The 5gγ level of LiHe⁴⁺ at R = 8 bohr

An electron in ℝ³ has H = −½Δ − 3/r_A − 2/r_B in atomic units, with A and B fixed 8 apart. In ξ = (r_A+r_B)/8 and η = (r_B−r_A)/8, 5gγ has axial angular momentum m = 4, no node in ξ and no node in η. We enclose the 5gγ eigenvalue E.

Bounds are rounded outwards (lower ones down, upper ones up). Gaps and percentages come from the printed numbers, unless stated otherwise.

At R = 0 the level is the 5g state of charge 5, at −1/2. At large R, 5gγ becomes A's n = 5 parabolic state with n₁ = 0, n₂ = 0, at −9/50.

With E = −(1/32)p², 2r_Ar_B(H−E) splits into
X = −∂(ξ²−1)∂ + 16/(ξ²−1) + p²(ξ²−1) − 40ξ on ξ > 1 and Y = −∂(1−η²)∂ + 16/(1−η²) + p²(1−η²) − 8η on |η| < 1.
Let α be X's lowest eigenvalue, and β Y's lowest. Both grow with p, and they cancel at the p of 5gγ. So any p and λ with α ≥ λ ≥ −β prove E ≥ −(1/32)p², and the reverse inequalities prove the reverse.

For a lower bound take p = 3.5 and λ = −30, and put ν = 40/2p = 40/7 and x = 7(ξ−1). Expand in Laguerre functions, f = x² e^(−x/2) Σ cₖLₖ⁽⁴⁾(x), whose squared norms go as the binomials C(k+4,4). X is the diagonal 14(k+5/2) − ν(ν−1) − 40, plus D†D with D = x d/dx + x/2 − 33/7, minus 56/(x+14). D†D is a sum of squares that link neighbouring k. The last term is −4 plus more squares, since f²x/(x+14) is the minimum of (f−d)² + xd²/14 over a second series d with coefficients dₖ. Dropping the squares that reach k ≥ 2 can only lower X + 30. It leaves a diagonal tail ≥ 22.0 and this form, exact in the proof and rounded here:
−5.939c₀² + 40.31c₁² + (2.714c₀ + 5c₁)² + 4(c₀ − d₀)² + 20(c₁ − d₁)² + 1.429(d₀ − d₁)².
Gaussian elimination, here and below on the exact form, gives the pivots 5.43 (d₀), 2.48 (c₀), 20.6 (d₁), 1.23 (c₁). Each negative one counts an eigenvalue under λ, and with no negative pivot, α ≥ −30.

On series Σ (2l+1)uₗPₗ⁽⁴⁾(η) of associated Legendre functions, Y − 30 has the form Σ C(l+4,8)[(2l+1)(l²+l−38)uₗ² + 8(l+5)(uₗ−uₗ₊₁)² + 12.25(l+5)(l+6)(uₗ−uₗ₊₂)²/(2l+3)]. Dropping the squares that reach l ≥ 8 leaves a tail ≥ 34 and this symmetric 4×4 band matrix:
l | diagonal | to l+1 | to l+2 | pivot
4 | 10.23 | −72 | −100.2 | 10.2
5 | 932.9 | −720 | −932.9 | 426
6 | 7120 | −3960 | – | 1367
7 | 49443 | – | – | 10720
With no negative pivot, β ≥ 30 and E ≥ −(1/32)(3.5)² ≥ −0.3829.

For an upper bound keep every square, but set the coefficients with k ≥ 2 or l ≥ 8 to zero, which can only raise α and β. At p = 3.46, λ = −30.2 and ν = 1000/173, X + 30.2 gives
−6.832c₀² + 35.04c₁² + (2.780c₀ + 5c₁)² + 5(1.780c₁)² + 4(c₀ − d₀)² + 20(c₁ − d₁)² + 1.445(d₀ − d₁)² + 8.671d₁²,
which is about −5.7 at (d₀, c₀, d₁, c₁) = (7, 10, −1, −2), so α < −30.2. Y − 30.2 gives Σ C(l+4,8)[(2l+1)(l²+l−38.2)uₗ² + 8(l+5)(uₗ−uₗ₊₁)² + 11.9716(l+5)(l+6)(uₗ−uₗ₊₂)²/(2l+3)], which is about −201 at (u₄, u₅, u₆, u₇) = (38, 4, 1, 0). So β < 30.2 and E < −0.3741.

Keeping N Laguerre and L Legendre terms, and tuning p, gives these bounds on E. The spreads are the distances between the two bounds on α, and on β, at the true p.
N | L | α spread | β spread | lower | upper | gap/(−E) | time
0 | 0 | – | – | −0.671 | none | – | 6 ms
2 | 2 | 0.5 | 12 | −0.521 | −0.375 | 39% | 8 ms
2 | 4 | 0.5 | 0.2 | −0.3824 | −0.3771 | 1.4% | 50 ms
3 | 6 | 0.002 | 0.0004 | −0.378026 | −0.378005 | 0.0056% | 10 ms
4 | 8 | 8×10⁻⁷ | 5×10⁻⁷ | −0.3780103029 | −0.3780102931 | 2.6×10⁻⁶% | 20 ms
The first row, with no squares, solves 10p + 20/p − 400/p² = 32. With long cuts but one whole group of squares omitted, the bound is −0.509 without p²(1−η²) (35% too low), −0.439 without 8(1−η) (16% too low), −0.416 without D†D (10% too low) and −0.389 without the differences of the dₖ (2.9% too low).

Uncertified, the eigenfunctions of X and Y for 5gγ have ⟨ξ⟩ = 1.982, ⟨ξ²⟩ = 4.098, ⟨η⟩ = 0.194 and ⟨η²⟩ = 0.133. So ⟨1/r_A⟩ = (1/4)(1.982 + 0.194)/(4.098 − 0.133) = 0.137, ⟨1/r_B⟩ = (1/4)(1.982 − 0.194)/(4.098 − 0.133) = 0.113. Their unrounded values give ⟨−½Δ⟩ = 0.259 and, by the virial theorem, dE/dR = 0.015.

Going through the components of 5g, cuts that reach a gap of 0.01% before rounding give:
level | ξ, η nodes | p | N | L | E
5gσ | 0, 4 | 5.0 | 3 | 11 | [−0.78041, −0.78035]
5gπ | 0, 3 | 4.4 | 3 | 10 | [−0.59950, −0.59944]
5gδ | 0, 2 | 4.0 | 4 | 8 | [−0.49656, −0.49651]
5gφ | 0, 1 | 3.7 | 4 | 7 | [−0.42461, −0.42458]
5gγ | 0, 0 | 3.5 | 3 | 6 | [−0.37803, −0.37800]
This proves 5gσ < 5gπ < 5gδ < 5gφ < 5gγ.